Barta's bound for the XXZ model on a tube of 3 stacked pentagons

For 15 spins 1/2, H = Σ (−SᵢˣSⱼˣ − SᵢʸSⱼʸ + 2 SᵢᶻSⱼᶻ) over 25 bonds: the path 1–2–…–5, the path 6–7–…–10, the path 11–12–…–15, 1–5, 1–6, 2–7, 3–8, 4–9, 5–10, 6–10, 6–11, 7–12, 8–13, 9–14, 10–15, 11–15. Bound the lowest energy E with total Sᶻ = 1/2, and the step from E to the lowest energy with Sᶻ = 3/2.

Bounds are rounded outwards (lower ones down, upper ones up) unless marked “about”, and the stars' minima are rounded down. Errors and the step's range come from the printed bounds.

Every exchange element is −1/2, though the graph has odd loops, so E ≥ min Hψ/ψ for any ψ > 0 on the 6435 configurations with 7 spins down. If a counts antiparallel bonds, ψ = 1 has Hψ/ψ = 12.5 − 1.5a. As a is at most 22 and averages 25×2×7×8/(15×14) = 40/3, −20.5 ≤ E ≤ −7.500.

Take ψ = tᵃ with t = 1.42. Exchanging an antiparallel bond's spins adds −½t^(the change in a) to the diagonal energy. The worst configuration at each a:
a | configurations | down spins of the worst | Hψ/ψ
22 | 5 | {1,3,7,9,10,11,13} | −9.5 − ½(4t⁻¹ + 4t⁻² + 6t⁻⁴ + 6t⁻⁵ + 2t⁻⁶) ≥ −13.280
21 | 20 | {1,3,5,7,9,11,13} | −8.5 − ½(t + 1 + t⁻¹ + 4t⁻² + 2t⁻³ + 5t⁻⁴ + 5t⁻⁵ + 2t⁻⁶) ≥ −12.574
20 | 20 | {3,5,6,7,9,11,13} | −7.5 − ½(t² + t + 1 + t⁻¹ + 4t⁻² + 3t⁻³ + 5t⁻⁴ + 3t⁻⁵ + t⁻⁶) ≥ −12.522
19 | 70 | {2,3,5,6,9,11,13} | −6.5 − ½(t² + t + 2 + t⁻¹ + 5t⁻² + 4t⁻³ + 4t⁻⁴ + t⁻⁵) ≥ −12.088
18 | 140 | {1,3,6,7,9,11,13} | −5.5 − ½(t⁴ + 2t² + 5t⁻² + 4t⁻³ + 3t⁻⁴ + 2t⁻⁵ + t⁻⁶) ≥ −12.091
17 | 300 | {1,3,7…11} | −4.5 − ½(t⁵ + t³ + t + 1 + 3t⁻¹ + 4t⁻² + t⁻³ + 3t⁻⁴ + 2t⁻⁵) ≥ −12.794
16 | 525 | {1,3,6,9,10,11,13} | −3.5 − ½(t⁶ + 2t + 4 + 2t⁻¹ + 5t⁻² + 2t⁻³) ≥ −13.313
15 | 820 | {1,3,5,8,9,11,13} | −2.5 − ½(t⁶ + 2t + 6 + 2t⁻¹ + 3t⁻² + t⁻³) ≥ −12.642
14 | 1045 | {1,4,6,7,8,11,13} | −1.5 − ½(t⁶ + 3t² + 2t + 2 + 2t⁻¹ + 4t⁻²) ≥ −12.740
13 | 1130 | {1,3,4,8,9,11,13} | −0.5 − ½(t⁶ + t⁴ + 2t² + t + 3 + 2t⁻¹ + 3t⁻²) ≥ −12.307
12 | 1010 | {1,3,6,7,8,11,13} | 0.5 − ½(2t⁶ + 4t² + 2t⁻¹ + 4t⁻²) ≥ −13.428
11 | 700 | {1,3,4,5,11,12,13} | 1.5 − ½(3t⁵ + 2t² + 4t + 2) ≥ −13.017
10 | 370 | {1,2,6…10} | 2.5 − ½(2t⁵ + 4t³ + 2t² + 2t) ≥ −12.437
9 | 170 | {1,2,4,6,7,11,12} | 3.5 − ½(2t⁶ + 2t⁴ + 2t² + t + 2t⁻²) ≥ −11.987
8 | 80 | {1,2,3,6,7,8,11} | 4.5 − ½(t⁶ + 3t⁴ + 2t³ + t² + 1) ≥ −10.070
7 | 30 | {1,2,3,6,7,11,12} | 5.5 − ½(t⁶ + 4t⁴ + t² + t) ≥ −8.450
So E ≥ −13.428. Raising t worsens the row a = 12, and lowering it a = 22. Numerically, those values of a hold 0.27% and 28% of the true state's weight.

For comparison, a star of d bonds with Sᶻ = m has its lowest level at −Δ/4 − ½√((d+1)²/4 + (Δ² − 1)m²) if |m| ≤ (d − 1)/2, where Δ = 2 is the zz coupling. Its polarized states, at Δd/4, lie higher. H is half the sum of the stars of 3 and 4 bonds around every site, with the minima −0.5 − ½√(2² + 3×1²) and −0.5 − ½√(2.5² + 3×1.5²), so E ≥ ½(−10×1.823 − 5×2.303) = −14.8725.

The eigenvector certifies −12.06577 ≤ E ≤ −12.06576. Barta's and Rayleigh's bounds, each optimized, with parameters counted after symmetry and errors relative to that upper end:
  tᵃ (1 parameter): −13.303 (10%) and −11.773 (2.4%)
  a factor per bond and site (4 parameters): −13.043 (8.1%) and −11.836 (1.9%)
  + pairs at distance 2 (8 parameters): −12.755 (5.7%) and −11.894 (1.4%)
  + all pairs (9 parameters): −12.720 (5.4%) and −11.920 (1.2%)
Rayleigh's best t is about 1.642, and at its unrounded value Barta's bound is about −27.3.

With 6 spins down, such functions give [−11.336, −10.439]. So by them alone the step lies between −11.336 + 11.92 = 0.584 and −10.439 + 12.72 = 2.281. That sector's eigenvector certifies [−10.56753, −10.56752], and the two eigenvectors narrow the difference to [1.49823, 1.49825].